Two electrons in Li₄¹⁰⁺, with neighbouring nuclei 0.4 bohr apart

Nuclei of charges 3, 3, 3 and 3 are fixed at the corners of a regular tetrahedron of edge 0.4 bohr. In atomic units and in the continuum, an electron has h = −∇²/2 − Σ Zₖ/rₖ. Bound the lowest level E of H = h₁ + h₂ + 1/r₁₂.

Final and intermediate bounds are rounded outwards (lower ones down, upper ones up). Gaps come from the printed bounds.

1. The united atom. Sharing the kinetic energy and the repulsion as 1/4, 1/4, 1/4, 1/4 makes H an average of ions of charge 12. Their bare ground state has ⟨r₁₂⟩ = 35/192, so Bazley's projection gives E ≥ −144 + min(192/35, 54) = −4848/35 ≥ −138.52.

2. The two lowest levels e₁ and e₂ of h. With K = (κ² − ∇²)/2, each 1/rₖ is K/κ on e^(−κrₖ) and at most K/(2κ) on its K-orthogonal complement (Coulomb Sturmians). In K's inner product their normalized overlap is S = (1 + κd)e^(−κd) at distance d. So h's nth level is at least −κ²/2 if Σ Zₖ + λₙ ≤ 2κ, where λₙ is the nth largest eigenvalue of SₖₗZₗ.
At κ = 8.23, S is at most 0.1596 (d = 0.4), and λ₁ is at most the largest row sum:
nuclei 1, 2, 3 and 4: 3 + 9·0.1596 ≤ 4.437
As 12 + 4.437 ≤ 2·8.23, e₁ ≥ −8.23²/2 ≥ −33.87.
At κ = 7.18, S, rounded up by less than 0.001, is 0.220, and by interlacing λ₂ is at most the largest absolute row sum after subtracting 0.219 from every S:
nuclei 1, 2, 3 and 4: 3·0.781 + 9·0.001 = 2.352
As 12 + 2.352 ≤ 2·7.18, e₂ ≥ −25.78. Without repulsion, E ≥ −2·33.87 = −67.74.

3. Projecting on the unknown orbital. With Δ = e₂ − e₁, the dipole sum rule limits each coordinate's variance in h's ground state to 1/(2Δ), so ⟨r₁₂⟩ ≤ √(3/Δ) for two electrons in it. Bazley's bound 2e₁ + min(√(Δ/3), Δ) rises with both levels, so their lower bounds may stand in.
E ≥ −2·33.87 + min(√(8.09/3), 8.09) ≥ −66.10.

4. A trial state. Put both electrons in (1 + s)e^(−s) at the centre of charge, with s = 6.6r. Its kinetic energy is (3/14)·6.6², its self-repulsion is (5373/12544)·6.6, and its potential is 6.6·v(s), with v = 1/s − (1/s + 19/14 + 5s/7 + s²/7)e^(−2s).
Charge 12 at distance 0.4√(3/8): s ≤ 1.6167 and v ≥ 0.48041.
So E ≤ (3/7)·6.6² − 13.2·(12·0.48041) + (5373/12544)·6.6 ≤ −54.60.

Result: −66.10 ≤ E ≤ −54.60. Relative to the trial state's total binding, 54.60, the gaps are 154% (united atom), 24.1% (no repulsion) and 21.1% (sum rule). A Gaussian basis gives e₁ ≈ −29.61 and e₂ ≈ −16.30 (uncertified), with which step 3 would give −57.11.